Exactly solvable pieces for the spin-2 Heisenberg model on a bond-depleted checkerboard lattice, J = (1, 1/4, 1/4, −1/2)

Spins 2 sit on an infinite checkerboard lattice with 1/6 of its bonds removed. Its 2D cell has four sites (A, B1, B2, C), and B1(−1,0) is B1 shifted by (−1,0) cells. Each cell's ten bonds form four symmetry classes:
class 1, J₁ = 1: A–B1, A–B1(−1,0), A–B2, A–B2(−1,0) (making one-dimensional strands)
class 2, J₂ = 1/4: B1–C, B1–C(1,0), B2–C(0,1), B2–C(1,1) (making one-dimensional strands)
class 3, J₃ = 1/4: B1–B2 (making dimers)
class 4, J₄ = −1/2: A–A(1,0) (making chains)
H = Σ J Sᵢ·Sⱼ counts each bond once, with ħ = 1. Bound the ground-state energy per site, e.

Decimal bounds are rounded outwards (lower ones down, upper ones up). Gaps and percentages come from the printed numbers.

Let cₖ be the mean of ⟨S·S⟩ over class k. The classes have 1, 1, 1/4 and 1/4 bonds per site, so e = c₁ + (1/4)c₂ + (1/16)c₃ − (1/8)c₄. An operator inequality on a small piece, averaged over its symmetry copies, constrains c₁, c₂, c₃ and c₄ in any state. Minimizing e under such constraints gives a lower bound. A piece's sites are numbered as listed, and a sum of spins shares its letter with its quantum number.

Single bonds allow −6 ≤ c₁, c₂, c₃, c₄ ≤ 4, so e ≥ −67/8, with the optimum c = (−6, −6, −6, 4).

Stars.
(a) On the four-arm star {A, B1, B2, B1(−1,0), B2(−1,0)}, K = S₂+S₃+S₄+S₅ and T = S₁+K give S₁·K = (1/2)T(T+1) − (1/2)K(K+1) − 3, with minimum −18 at (K, T) = (8, 6) (next −16 at (7, 5), then −14 at (6, 4)). Its four bonds of class 1 give 4c₁ ≥ −18, which the last optimum's −24 violates.
(b) The four-arm star {C, B1, B1(−1,0), B2(0,−1), B2(−1,−1)} has the levels of (a). Its four bonds of class 2 give 4c₂ ≥ −18, which the last optimum's −24 violates.
(c) On the five-arm star {B1, A, B2, C, A(1,0), C(1,0)}, K = S₂+…+S₆ and T = S₁+K give S₁·K = (1/2)T(T+1) − (1/2)K(K+1) − 3, with minimum −22 at (K, T) = (10, 8) (next −20 at (9, 7), then −18 at (8, 6)). Its bonds 1–2, 1–5 (class 1), 1–4, 1–6 (class 2) and 1–3 (class 3) give 2c₁ + 2c₂ + c₃ ≥ −22, which the last optimum's −30 violates.
By c₄ ≤ 4, (a), (b) and (c), e = (1/8)(−c₄) + (7/32)(4c₁) + (1/32)(4c₂) + (1/16)(2c₁ + 2c₂ + c₃) ≥ −1/2 − 63/16 − 9/16 − 11/8 = −51/8, now at c = (−9/2, −9/2, −4, 4).

Simplices.
(d) On the tetrahedron {A, B1, B2, A(1,0)}, T = S₁+S₂+S₃+S₄ gives S₁·S₂ + S₁·S₃ + S₁·S₄ + S₂·S₃ + S₂·S₄ + S₃·S₄ = (1/2)T(T+1) − 12, with minimum −12 at T = 0 (next −11 at 1, then −9 at 2). Its bonds 1–2, 1–3, 2–4, 3–4 (class 1), 2–3 (class 3) and 1–4 (class 4) give 4c₁ + c₃ + c₄ ≥ −12, which the last optimum's −18 violates.
By c₄ ≤ 4, (a), (b) and (d), e = (3/16)(−c₄) + (3/16)(4c₁) + (1/16)(4c₂) + (1/16)(4c₁ + c₃ + c₄) ≥ −3/4 − 27/8 − 9/8 − 3/4 = −6, now at c = (−9/2, −9/2, 2, 4).

Complete multipartite pieces gain nothing, as c = (−9/2, −9/2, 2, 4) still satisfies all 4 inequalities kept for these pieces, which aren't listed here.

Pieces with weighted inner bonds.
(e) On the bow tie {A, B1, B2, B1(−1,0), B2(−1,0)}, K = S₂+S₃, L = S₄+S₅, M = K+L and T = S₁+M give 2S₁·M + S₄·S₅ + S₂·S₃ = T(T+1) − M(M+1) + (1/2)L(L+1) + (1/2)K(K+1) − 18, with minimum −28 at (K, L, M, T) = (3, 3, 6, 4), (3, 4, 7, 5) and (4, 4, 8, 6) (next −27 at (2, 3, 5, 3) and (2, 4, 6, 4)), up to swapping like groups of sites. Its bonds 1–2, 1–3, 1–4, 1–5 (class 1) and 2–3, 4–5 (class 3), counted with their weights, give 8c₁ + 2c₃ ≥ −28, which the last optimum's −32 violates.
By c₄ ≤ 4, (a), (b) and (e), e = (1/8)(−c₄) + (3/16)(4c₁) + (1/16)(4c₂) + (1/32)(8c₁ + 2c₃) ≥ −1/2 − 27/8 − 9/8 − 7/8 = −47/8, now at c = (−9/2, −9/2, 4, 4).

Trial states give upper bounds.
Put B1 and B2 down and A and C up in every cell. Then 4 of 4, 4 of 4, 0 of 1 and 0 of 1 bonds are antiparallel, so c = (−4, −4, 4, 4) and e ≤ −21/4 = −5.25.
On each antiparallel bond, with i up and j down, now apply exp(−2iθ SˣᵢSʸⱼ), and write s = sin θ, u = cos θ. These gates commute, and a partner of spin S shortens a site's mean spin by u^(2S). Summing 2S over a site's partners gives m = 16. With g = uᵐ⁻¹, a gated bond's ⟨S·S⟩ is multiplied by gᵢgⱼ + s(gᵢ + gⱼ), and any other's by u^(2S) for each partner that its ends don't share:
  c₁ = −4u³⁰ − 8su¹⁵
  c₂ = −4u³⁰ − 8su¹⁵
  c₃ = 4u¹⁶
  c₄ = 4u¹⁶
At s = 0.06, c ≈ (−4.2565, −4.2565, 3.8862, 3.8862) and e ≤ −5.5635.

Each row keeps the pieces above it, except in the last column. Gaps run from the exact fractions above to the −5.5635 of the gated state, relative to its magnitude.
pieces added | inequalities kept for these pieces (the strongest for each left side) | e ≥ | gap | e ≥ from these and single bonds
single bonds | 8 | −8.3750 | 51% | −8.3750
stars | 18 | −6.3750 | 15% | −6.3750
simplices | 3 | −6.0000 | 7.8% | −6.7500
complete multipartite pieces | 4 | −6.0000 | 7.8% | −7.1250
pieces with weighted inner bonds | 284 | −5.8750 | 5.6% | −5.8750
The last column also rests on:
  2c₁ + 2c₂ ≥ −20, from equal weights on the square {A, C, B1, B1(−1,0)} (opposite corners first)
  4c₁ ≥ −20, from equal weights on the square {A, A(1,0), B1, B2} (opposite corners first)
  4c₁ + 4c₂ + c₄ ≥ −32, from weights 2 (1–2, 1–3, 1–4, 1–5) and 1 (4–5) on the 5-site piece {B1, C, C(1,0), A, A(1,0)}
  for simplices, e = (1/4)c₂ + (3/16)(−c₃) + (3/8)(−c₄) + (1/4)(4c₁ + c₃ + c₄) ≥ −3/2 − 3/4 − 3/2 − 3 = −27/4
  for complete multipartite pieces, e = (1/16)c₃ + (1/8)(−c₄) + (1/8)(2c₁ + 2c₂) + (3/16)(4c₁) ≥ −3/8 − 1/2 − 5/2 − 15/4 = −57/8
  for pieces with weighted inner bonds, e = (1/8)(−c₃) + (3/16)(−c₄) + (1/16)(4c₁ + 4c₂ + c₄) + (3/32)(8c₁ + 2c₃) ≥ −1/2 − 3/4 − 2 − 21/8 = −47/8
Of the inequalities kept in all rows together, 301 aren't printed above, as no bound in the table needs them.

So −5.8750 ≤ e ≤ −5.5635. The gated state leaves slack 0.1138 in c₄ ≤ 4, 0.9740 in (a), 0.9740 in (b) and 1.7204 in (e). Multiplied by 1/8, 3/16, 1/16 and 1/32, that is 4.6%, 58.6%, 19.5% and 17.3% of the gap of 0.3115. With e ≤ −5.5635, single bonds and the lettered inequalities force −4.500 ≤ c₁ ≤ −4.084; −4.500 ≤ c₂ ≤ −3.254; c₃ ≥ 2.338; c₄ ≥ 1.836. Separable pairs have c₁ ≥ −4, so there are entangled bonds in class 1.

Varying J₃ alone also uses:
  8c₁ + 5c₃ ≥ −35, from weights 5 (3–4) and 2 (1–3, 1–4, 2–3, 2–4) on the braced square {A, A(1,0), B1, B2}
  5c₁ + 6c₂ + 3c₃ ≥ −48, from weights 3 (1–2, 1–3, 1–4, 1–5) and 2 (4–5) on the 5-site piece {B1, C, C(1,0), A, B2}
  12c₁ + 4c₃ ≥ −42, from weights 3 (1–2, 1–3, 1–4, 1–5) and 2 (2–3, 4–5) on the bow tie {A, B1, B2, B1(−1,0), B2(−1,0)}
The bound is then a broken line:
J₃ | optimal c | e ≥
0 to 1 | (−9/2, −9/2, 4, 4) | −49/8 + J₃
1 to 4/3 | (−7/2, −9/2, 0, 4) | −41/8
4/3 to 14/9 | (−21/8, −9/2, −21/8, 4) | −17/4 − (21/32)J₃
14/9 to 2 | (−5/2, −53/12, −3, 4) | −197/48 − (3/4)J₃